Free energy of a mixed-spin Heisenberg cluster of seven sites

Quantum spins a, c, d, e, f, g of size 1/2 and b of size 1 have H = ΣJ S·S′ = a·b + b·c + b·e + b·f − 2 (a·e + c·d + c·g + d·e + f·g). With ħ and Boltzmann's constant 1, bound F = −T ln Z at T = 2.

Bounds are rounded outwards (lower ones down, upper ones up), and the gaps between them come from the printed numbers.

There are 2⁶ × 3 = 192 states. With X = S(S + 1) = 3/4 and 2, the means mₙ of Hⁿ over them are m₁ = 0, m₂ = ΣJ²XX′/3 = (4×(3/4)×2 + 5×4×(3/4)²)/3 = 23/4 and, with one triangle, abe, m₃ = (2/3)ΣΠ(JX) − ΣJ³XX′/6 = (2/3)(−9/4) − (−33/2)/6 = 5/4. Exact integer traces give the next ones as 1413/16, 365/8, 123019/64, 100051/64.

Adding angular momenta, b·(a + c + e + f) ≥ −3, −2 e·(a + d) ≥ −1, −2 c·(d + g) ≥ −1 and −2 f·g ≥ −1/2, so H ≥ −11/2. Likewise b·(a + c + e + f) ≤ 2, −2 e·(a + d) ≤ 2, −2 c·(d + g) ≤ 2 and −2 f·g ≤ 3/2, so H ≤ 15/2.

Z/192 is the mean over the spectrum of φ(x) = exp(−(1/2)x), whose derivatives alternate in sign. A Gauss, Radau or Lobatto rule replaces the spectrum by a few weighted nodes with the same first K moments. It fixes none, one or both of those two ends as nodes, and the others are the roots of an orthogonal polynomial. By Hermite's remainder it overestimates Z if it has a node at −11/2, and otherwise underestimates it.
K = 2: Radau gives (23/144) φ(−11/2) + (121/144) φ(23/22) ≈ 2.498 + 0.498, so F ≥ −12.710.
   Radau gives (225/248) φ(−23/30) + (23/248) φ(15/2) ≈ 1.3311 + 0.0022, so F ≤ −11.090.
K = 3: Lobatto gives (562/5343) φ(−11/2) + 0.8504 φ(41/142) + 0.04440 φ(15/2) ≈ 1.6454 + 0.7361 + 0.0010, so F ≥ −12.252.
   Gauss, from the roots of 92x² − 20x − 529, gives 0.52264 φ((5 − 4√762)/46) + 0.47736 φ((5 + 4√762)/46) ≈ 1.644 + 0.136, so F ≤ −11.668.
K = 4: Radau, from the roots of 788x² − 1784x − 2845, gives (281/5134) φ(−11/2) + 0.6465 φ(−1.080) + 0.2988 φ(3.344) ≈ 0.856 + 1.109 + 0.056, so F ≥ −11.923.
   Radau, from the roots of 8x² + 10x − 37, gives 0.3847 φ((−5 − √321)/8) + 0.59686 φ((−5 + √321)/8) + (9/488) φ(15/2) ≈ 1.6112 + 0.2662 + 0.0004, so F ≤ −11.775.
K = 5: Lobatto, from the roots of 2810x² − 2629x − 11223, gives 0.04238 φ(−11/2) + 0.54256 φ(−1.5847) + 0.4057 φ(2.520) + 0.009401 φ(15/2) ≈ 0.663 + 1.198 + 0.115 + 0.0002, so F ≥ −11.878.
   Gauss, from the roots of 3372x³ − 1180x² − 51533x + 2570, gives 0.199376 φ(−3.76403) + 0.6236 φ(0.04982) + 0.1770 φ(4.064) ≈ 1.3092 + 0.6083 + 0.0232, so F ≤ −11.841.
K = 6: Radau, from the roots of x³ − 3.1778x² − 8.8805x + 10.972, gives 0.02985 φ(−11/2) + 0.3511 φ(−2.407) + 0.5094 φ(0.9929) + 0.1096 φ(4.591) ≈ 0.467 + 1.170 + 0.310 + 0.011, so F ≥ −11.859.
   Radau, from the roots of x³ + 1.3688x² − 13.134x − 7.1870, gives 0.14395 φ(−4.1285) + 0.58717 φ(−0.5293) + 0.26396 φ(3.289) + 0.0049178 φ(15/2) ≈ 1.1342 + 0.7651 + 0.0510 + 0.0001, so F ≤ −11.851.

Twenty traces took 0.03 s. Gaps are relative to −T ln 192 − F, which is 1.34 at the last row's midpoint.
K | F ≥ | F ≤ | gap
6 | −11.8585 | −11.8510 | 0.56%
7 | −11.8565 | −11.8551 | 0.10%
8 | −11.85573 | −11.85551 | 0.016%
9 | −11.855680 | −11.855653 | 0.0020%
10 | −11.8556623 | −11.8556594 | 0.00022%
11 | −11.85566143 | −11.85566109 | 2.5×10⁻⁵%
For the lower bound at K = 6, the bond-by-bond floor −13/2 gives −11.8615, and the floor −5.31 from a certified diagonalization gives −11.8579.

The susceptibility has χT = tr M²e^(−H/T)/Z, with M = ΣSᶻ. The same rules bound that trace, on the spectrum weighted by M², and it is divided by the opposite bound on Z. The mean of M² over all states is ΣX/3 = 13/6, that of M²H is (2/9)ΣJXX′ = 1/12, and higher powers of H give 253/24, 79/48, 4863/32, 1447/64. With K = 12:
T | F ≥ | F ≤ | χT ≥ | χT ≤
8 | −42.416 | −42.415 | 2.142 | 2.143
4 | −21.730 | −21.729 | 2.096 | 2.097
2 | −11.856 | −11.855 | 1.981 | 1.982
1 | −7.637 | −7.636 | 1.857 | 1.858
1/2 | −6.192 | −6.187 | 1.89 | 1.92